Choosing moments to bound the energy of a six-site piece of the square lattice in the attractive Hubbard model

The sites, with one orbital each, lie on a square grid:

 1   2   3   4
     5   6

The six nearest-neighbour bonds are 1–2–3–4, 5–6, 2–5 and 3–6. The Hamiltonian is H = −t Σ hᵢⱼ + U Σ nᵢ↑nᵢ↓, where hᵢⱼ = Σσ (c†ᵢσ cⱼσ + h.c.) hops along a bond. Here t = 1 and U = −2, so energies are in units of t.

E₀ is the lowest energy of this finite lattice model with five electrons. Which of 10 families of constraints raise a lower bound on it most cheaply?

Bounds are rounded outwards (lower ones down, upper ones up), and in the table of candidates, shares between 1.5% and 2% are rounded down. Unless stated otherwise, gaps and percentages come from the printed numbers.

The one-electron levels are ±2.247, ±0.802 and ±0.555, so five free electrons leave an open shell, with one in the orbital at −0.555, at a total of −6.65. With the interaction, the best determinant found gives E₀ ≤ −8.6711, and a Lanczos vector of spin 1/2 over 300 determinants gives E₀ ≤ −9.0435. Their difference, 0.3724, serves as the correlation energy.

A ground state chosen with total Sᶻ = ½ makes the matrix ⟨A†B⟩ positive semidefinite for A, B in any list of operators, and has ⟨A†(Σnᵢ − 5)⟩ = ⟨A†(Sᶻ − ½)⟩ = 0, so the least ⟨H⟩ under these conditions is a lower bound. The first list has 1, cᵢσ, nᵢ, nᵢ↑nᵢ↓, cᵢ↑cᵢ↓, the spins Sᵢ and their adjoints. Averaging over the symmetry (1↔4, 2↔3, 5↔6) leaves 117 unknown moments, and the bound is −10.6528, which up to rounding is the free value plus U for two pairs. No state has the optimal moments found. They make site 2 empty, single and double with probabilities p₀ = 0.500, p₁ = 0.054 and p₂ = 0.446, for which Cauchy–Schwarz limits √(⟨h₁₂⟩² + ⟨h₂₃⟩² + ⟨h₂₅⟩²) to √(8p₁)(√p₀ + √p₂) = 0.90, yet they have √(1.548² + 0.495² + 1.017²) = 1.92.

At site 2 the equations of motion are
  [c₂↑, H] = −c₁↑ − c₃↑ − c₅↑ − 2n₂↓c₂↑,
  [n₂↓c₂↑, H] = −2n₂↓c₂↑ − (n₂↓c₁↑ − S⁻₂c₁↓ + c†₁↓c₂↑c₂↓) − (n₂↓c₃↑ − S⁻₂c₃↓ + c†₃↓c₂↑c₂↓) − (n₂↓c₅↑ − S⁻₂c₅↓ + c†₅↓c₂↑c₂↓).
They suggest some of these 10 candidates, each taken together with adjoints, spin-rotated images and i ↔ j:
- Hubbard operators: nᵢ↓cᵢ↑ on the 6 sites
- spin-flip hops: c†ᵢ↑cⱼ↓ on the 6 bonds
- triplet pairs: cᵢ↑cⱼ↑ on the 6 bonds
- charge-dressed electrons: nᵢcⱼ↑ on the 6 bonds
- pair-dressed holes: c†ⱼ↓cᵢ↑cᵢ↓ on the 6 bonds
- electron triples: cᵢ↑cᵢ↓cⱼ↑ on the 6 bonds
- spin twists: Sᵢ×Sⱼ on the 6 bonds
- distant pair dressings: c†ₖ↓cᵢ↑cᵢ↓ on the 6 pairs i, k two bonds apart
- distant hops: c†ᵢσ cₖσ′ on the 6 pairs i, k two bonds apart
- two-site density matrices: ρ ⪰ 0 on the 6 bonds

Each round tries every candidate left. The table gives the share of the remaining gap that it closes, and in brackets the moments that it adds. Of those that close at least 2% and a third of the round's largest share, the best per added moment is kept. A row ends when its family is kept. We stop after six rounds. Figures for sets whose bounds aren't printed use unrounded values.

candidate | round 1 | round 2 | round 3 | round 4 | round 5 | round 6
Hubbard operators | 76% (48) | 71% (28)
spin-flip hops | 42% (117) | 16% (105) | 0% (105) | 0% (97) | 0.1% (89) | 1% (81)
triplet pairs | 0% (45) | 0.3% (39) | 0% (39) | 0% (31) | 0% (31) | 0% (27)
charge-dressed electrons | 0% (122) | 24% (102) | 26% (150) | 43% (210)
pair-dressed holes | 0% (108) | 28% (96) | 26% (144)
electron triples | 0% (104) | 1% (88) | 0% (88) | 13% (44) | 2% (28) | 1.7% (10)
spin twists | 0% (34) | 3% (34) | 0% (34) | 0% (34) | 0% (34) | 0.3% (34)
distant pair dressings | 0% (114) | 4% (114) | 15% (150) | 24% (246) | 27% (258)
distant hops | 0% (177) | 1% (177) | 0% (165) | 10% (149) | 0% (141) | 4% (123)
two-site density matrices | 43% (20)

round | added | moments | largest block | seconds for the kept set | E₀ ≥ | gap/correlation energy
1 | two-site density matrices | 137 | 9 | 0.09 | −9.9537 | 244%
2 | Hubbard operators | 165 | 9 | 0.1 | −9.3101 | 72%
3 | pair-dressed holes | 309 | 12 | 0.2 | −9.2399 | 53%
4 | charge-dressed electrons | 519 | 18 | 0.3 | −9.1561 | 30%
5 | distant pair dressings | 777 | 24 | 0.7 | −9.1253 | 22%
6 | distant hops | 900 | 24 | 0.9 | −9.1222 | 21%

The pair-dressed holes work together with the two-site density matrices: they raise the bound by under 0.001 in round 1, but by 0.255 in round 2. Once the two-site density matrices are in, the gain from spin-flip hops falls from 0.677 to 0.144. Leaving one family out of the final set multiplies its gap by 1.04 (two-site density matrices), 6.1 (Hubbard operators), 1.79 (pair-dressed holes), 1.71 (charge-dressed electrons), 1.43 (distant pair dressings) and 1.04 (distant hops).

Here are some uncertified moments of the optima found, beside the symmetry-averaged trial state's.

moment | round 1 | round 2 | round 6 | trial state
⟨n₁⟩ | 0.771 | 0.743 | 0.805 | 0.809
⟨n₂⟩ | 0.927 | 0.960 | 0.966 | 0.987
⟨n₅⟩ | 0.802 | 0.798 | 0.729 | 0.703
⟨n₁↑n₁↓⟩ | 0.250 | 0.241 | 0.250 | 0.242
⟨n₂↑n₂↓⟩ | 0.336 | 0.293 | 0.292 | 0.300
⟨n₅↑n₅↓⟩ | 0.279 | 0.243 | 0.180 | 0.148
⟨h₁₂⟩ | 1.322 | 1.300 | 1.377 | 1.437
⟨h₂₃⟩ | 0.803 | 0.640 | 0.559 | 0.488
⟨h₂₅⟩ | 1.009 | 0.991 | 0.980 | 0.975
⟨h₅₆⟩ | 1.031 | 0.979 | 0.959 | 0.973

The mean occupations per one-electron orbital, each rounded on its own, are:

level | round 1 | round 2 | round 6 | trial state
−2.247 | 1.976 | 1.978 | 1.958 | 1.955
−0.802 | 1.815 | 1.627 | 1.802 | 1.889
−0.555 | 1.173 | 1.148 | 1.032 | 0.985
0.555 | 0.001 | 0.153 | 0.090 | 0.061
0.802 | 0.017 | 0.077 | 0.089 | 0.078
2.247 | 0.017 | 0.017 | 0.029 | 0.032

With the multipliers checked in interval arithmetic, the families kept give −9.1222 ≤ E₀ ≤ −9.0435. For other values of U, here is the bracket with the first list and Hubbard operators, and the share of it that one more family closes.

U | −8 | 1 | 2 | 4 | 8 | 16
E₀ ≤ | −19.212 | −5.752 | −5.043 | −4.090 | −3.212 | −2.679
E₀ ≥ | −20.282 | −5.897 | −5.438 | −4.855 | −4.282 | −3.860
spin-flip hops | 3% | 1% | 0.4% | 0% | 0% | 0%
triplet pairs | 0% | 0% | 0% | 0% | 0% | 0%
charge-dressed electrons | 38% | 34% | 28% | 24% | 26% | 32%
pair-dressed holes | 25% | 35% | 26% | 16% | 9% | 5%
electron triples | 0% | 0% | 0% | 0% | 0% | 2%
spin twists | 0% | 0% | 0% | 0% | 0% | 0%
distant pair dressings | 20% | 13% | 10% | 9% | 8% | 5%
distant hops | 0% | 0% | 0% | 0% | 0% | 0%
two-site density matrices | 36% | 32% | 32% | 28% | 36% | 55%